10 repelling beads joined by 18 springs

Classical beads a to j move in three dimensions. Each of the springs ab, af, ai, aj, bc, bd, bg, cd, cf, ch, de, di, ef, eg, ej, gh, hi, hj has the energy r²/2, and each of the 45 pairs of beads adds 1/r, r being their distance. Springs can cross. Enclose the lowest energy E₀.

Bounds are rounded outwards (lower ones down, upper ones up), the best c down, and energies in other dimensions up. Unless stated otherwise, gaps come from the printed bounds.

For any w > 0, 1/r ≥ m(w) − wr²/2 with m = (3/2)w^(1/3), and equality at w = 1/r³. Giving each pair a weight w leaves Σ m(w) plus a quadratic form in the positions, with the matrix Ω = L − L(w), where L is the springs' graph Laplacian and L(w) that of the weights. So Ω ⪰ 0 proves E₀ ≥ Σ m(w).

Equal weights. The degrees are 4, 4, 4, 4, 4, 3, 3, 4, 3, 3, and det(λ − L) = λ(λ³ − 12λ² + 44λ − 50)³. Its lowest nonzero root, 2.3249, must cover the eigenvalue 10w of L(w), so w = 0.2324 (rounded down) and E₀ ≥ 41.50.

Paths. There are 18, 27 pairs at graph distances D = 1, 2. Try w = c/D³. By Cauchy–Schwarz a pair's r² is at most D times the sum of r² along a shortest path, so it loads each spring there by c/D², shared equally among such paths. The loads, divided by c, are
ab ch de: 1 + 4/4 = 2
af ai aj bg cf di ef eg ej gh hi hj: 1 + 3/4 = 1.75
bc bd cd: 1 + 2/4 = 1.5
Loads up to 1 keep Ω ⪰ 0, so c ≈ 0.5000. The unrounded c gives m ≈ 1.1906, 0.5953 and E₀ ≥ 37.50. Testing Ω directly allows c = 0.7078, for 42.10.

Free weights. E is convex in the Gram matrix of the beads, so its minimum in 9 dimensions is easy to find, and its unrounded distances give the best w, here rounded down.
pairs | D | r | w | m | r in 3D
ab ch de | 1 | 1.421 | 0.348 | 1.0551 | 1.80
af ai ef eg gh hi | 1 | 1.284 | 0.472 | 1.1679 | 1.23
aj ej hj | 1 | 1.272 | 0.486 | 1.1793 | 1.21
bc bd cd | 1 | 1.125 | 0.702 | 1.3331 | 0.95
bg cf di | 1 | 1.284 | 0.472 | 1.1679 | 1.18
ac ad be bh ce dh | 2 | 1.578 | 0.254 | 0.9500 | 1.40
ae ah eh | 2 | 1.563 | 0.261 | 0.9586 | 1.35
ag ei fh | 2 | 1.998 | 0.125 | 0.7500 | 2.16
bf bi cg ci df dg | 2 | 1.681 | 0.21 | 0.8916 | 1.91
bj cj dj | 2 | 2.049 | 0.116 | 0.7315 | 2.20
fg fi gi | 2 | 2.123 | 0.104 | 0.7054 | 2.35
fj gj ij | 2 | 1.737 | 0.19 | 0.8623 | 1.86
Ω has the diagonal 1.067, 0.732, 0.732, 0.732, 1.067, 0.641, 0.641, 1.067, 0.641, 0.624, and exact elimination finds only the positive pivots 1.07, 0.334, 0.610, 0.322, 0.02, 0.005, 0.007, 0.01, 0.004. So E₀ ≥ 44.28. Weights of 14 digits (<0.01 s) give 44.31, and with the best of 150 descents in 3D,
44.31 ≤ E₀ ≤ 45.06.

Relative to the upper bound, the gap is 7.9% with equal weights, 17% with paths, 6.6% with the best c and 1.7% with free weights. The relaxed optimum spans 5 dimensions (numerically), with Σx² = 3.38, 3.08, 3.08, 1.03, 1.03 along its principal axes. The trial has Σx² = 4.20, 4.12, 4.12. Of the gap, from unrounded values, 14.7% is the quadratic form Ω, and the tangents lose 85.3%, led by the rows of ab (25.8%), bc (14.2%) and bf (11.8%). The best energies found in 1D (62.51) and in 2D (48.10) obey the same bound.